Sturmian bounds for H₆⁵⁺ as a piece of the body-centred cubic lattice

Nuclei 1–6, each of charge 1, are fixed at (0,0,0), (0,0,2), (0,2,0), (1,1,1), (2,0,2) and (2,2,2), in units of 2.5/√3. An electron in ℝ³, at distances r₁, …, r₆ from them, has H = −½Δ − 1/r₁ − … − 1/r₆ in atomic units. We enclose its ground energy E.

Bounds are rounded outwards (lower ones down, upper ones up), and the ratios Mv/v up for E's lower bound and down for its upper one. Gaps and percentages of −E come from the printed bounds.

The point group Cs makes the sites within {1,5} and {3,6} equivalent. The table gives the distances Rᵢⱼ, the potential of the other charges Zⱼ, and ⟨H⟩ (rounded up) in each nucleus's own 1s orbital. Distances, overlaps and matrices are shown rounded, but used unrounded.
site | to 1 | to 2 | to 3 | to 4 | to 5 | to 6 | Σ Zⱼ/Rᵢⱼ | 1s energy
1 | 0 | 2.89 | 2.89 | 2.5 | 4.08 | 5 | 1.54 | −2.01
2 | 2.89 | 0 | 4.08 | 2.5 | 2.89 | 4.08 | 1.58 | −2.06
3 | 2.89 | 4.08 | 0 | 2.5 | 5 | 4.08 | 1.44 | −1.92
4 | 2.5 | 2.5 | 2.5 | 0 | 2.5 | 2.5 | 2.00 | −2.45
Site 4 gives E ≤ −2.45, and merging all 6 units of charge gives E ≥ −18.

In the inner product of −½Δ + k²/2, k/rᵢ = Σₙ Pᵢₙ/n, where Pᵢₙ projects on the n² Sturmians of shell n about site i (hydrogen orbitals, all with exponent k). So H ≥ −k²/2 exactly when K = Σ ZᵢPᵢₙ/n is at most k (Birman–Schwinger). Past shell N, replacing 1/n by 1/(N+1) raises K and gives a lower bound on E, while replacing it by 0 gives an upper bound. As Σₙ Pᵢₙ = 1, either leaves a finite matrix.

For N = 1, K ≤ 3 + ½Σ ZᵢPᵢ₁, and that sum's nonzero eigenvalues are those of Mᵢⱼ = S(Rᵢⱼ)Zⱼ, with the overlap S(R) = (1+kR)e^(−kR). For a positive v, the top one lies between the least and greatest (Mv)ᵢ/vᵢ (Collatz–Wielandt). At k = 3.55, S(2.5) = 0.0014 and the rest are under 0.0005. With v = 1 the greatest ratio is 1.007. So K ≤ 3 + 1.007/2 ≤ 3.55, and E ≥ −6.30125.
For the upper bound, K ≥ Σ ZᵢPᵢ₁. At k = 1.4, S(2.5) = 0.136, S(2.89) = 0.089, S(4.08) = 0.022 and S(5) = 0.0073. Here are M, with its columns summed over equivalent sites, and a v:
M | 1,5 | 2 | 3,6 | 4 | v | Mv/v
1 | 1.022 | 0.089 | 0.096 | 0.136 | 7 | 1.406
2 | 0.177 | 1 | 0.044 | 0.136 | 7 | 1.428
3 | 0.096 | 0.022 | 1.022 | 0.136 | 6 | 1.408
4 | 0.272 | 0.136 | 0.272 | 1 | 11 | 1.407
So K reaches 1.406 ≥ 1.4, and E ≤ −0.98.

More shells, with k tuned, give these bounds in interval arithmetic. Only functions invariant under Cs are needed, as the ground state is positive.
N | functions | tail 6/(N+1) | lower | upper | gap/(−E) | time
1 | 4 | 3 | −6.14 | −0.98 | 204% | 20 ms
2 | 18 | 2 | −3.61 | −1.44 | 86% | 20 ms
3 | 48 | 3/2 | −2.80 | −1.92 | 35% | 20 ms
4 | 100 | 6/5 | −2.61 | −2.28 | 13% | 30 ms
6 | 294 | 6/7 | −2.553 | −2.508 | 1.8% | 70 ms
8 | 648 | 2/3 | −2.543 | −2.523 | 0.79% | 0.3 s
11 | 1584 | 1/2 | −2.5379 | −2.5302 | 0.30% | 2.8 s
From N = 6 to 11 the gap falls like N^−2.9. The upper bound passes site 4's −2.45 by N = 6. An uncertified Ritz calculation in 294 Gaussians gives −2.5350.

A cut only misprices the weight beyond it. Here, uncertified, are the N = 11 trial state's weights ⟨Pᵢₙ⟩ in percent, the Gaussians' ⟨1/rᵢ⟩ = −∂E/∂Zᵢ, and the same derivative of the N = 2 lower bound.
site | n=1 | 2 | 3 | 4 | 5 | 6 | n>6 | ⟨1/rᵢ⟩ | at N=2
1 | 4.5 | 12.0 | 26.7 | 32.5 | 16.6 | 3.7 | 4.0 | 0.438 | 1.07
2 | 6.4 | 15.1 | 29.7 | 31.4 | 12.2 | 1.6 | 3.6 | 0.477 | 1.08
3 | 2.3 | 7.7 | 21.7 | 33.6 | 23.3 | 6.6 | 4.8 | 0.384 | 1.00
4 | 48.3 | 33.5 | 13.1 | 3.2 | 0.9 | 0.3 | 0.7 | 0.972 | 1.64
So ⟨−½Δ⟩ ≈ −2.535 + 2×0.438 + 0.477 + 2×0.384 + 0.972 ≈ 0.56. Cutting only some sites from 8 shells to 2 drops the lower bound from −2.543 to −2.839 for {3,6} (12% of −E), −2.780 for {1,5} (9.4%), −2.637 for {2} (3.7%) and −2.556 for {4} (0.51%).

Taking one nucleus away, with the others fixed, releases its repulsion less the rise in E:
removed | N | new E | repulsion lost | net energy released
1 | 10 | [−2.1576, −2.1485] | [1.5377, 1.5378] | [1.148, 1.166]
2 | 16 | [−2.1242, −2.1216] | [1.5827, 1.5828] | [1.166, 1.177]
3 | 10 | [−2.1925, −2.1840] | [1.4363, 1.4364] | [1.082, 1.099]
4 | 10 | [−1.852, −1.838] | 2 | [1.300, 1.322]
Losing nucleus 4 provably releases most among these.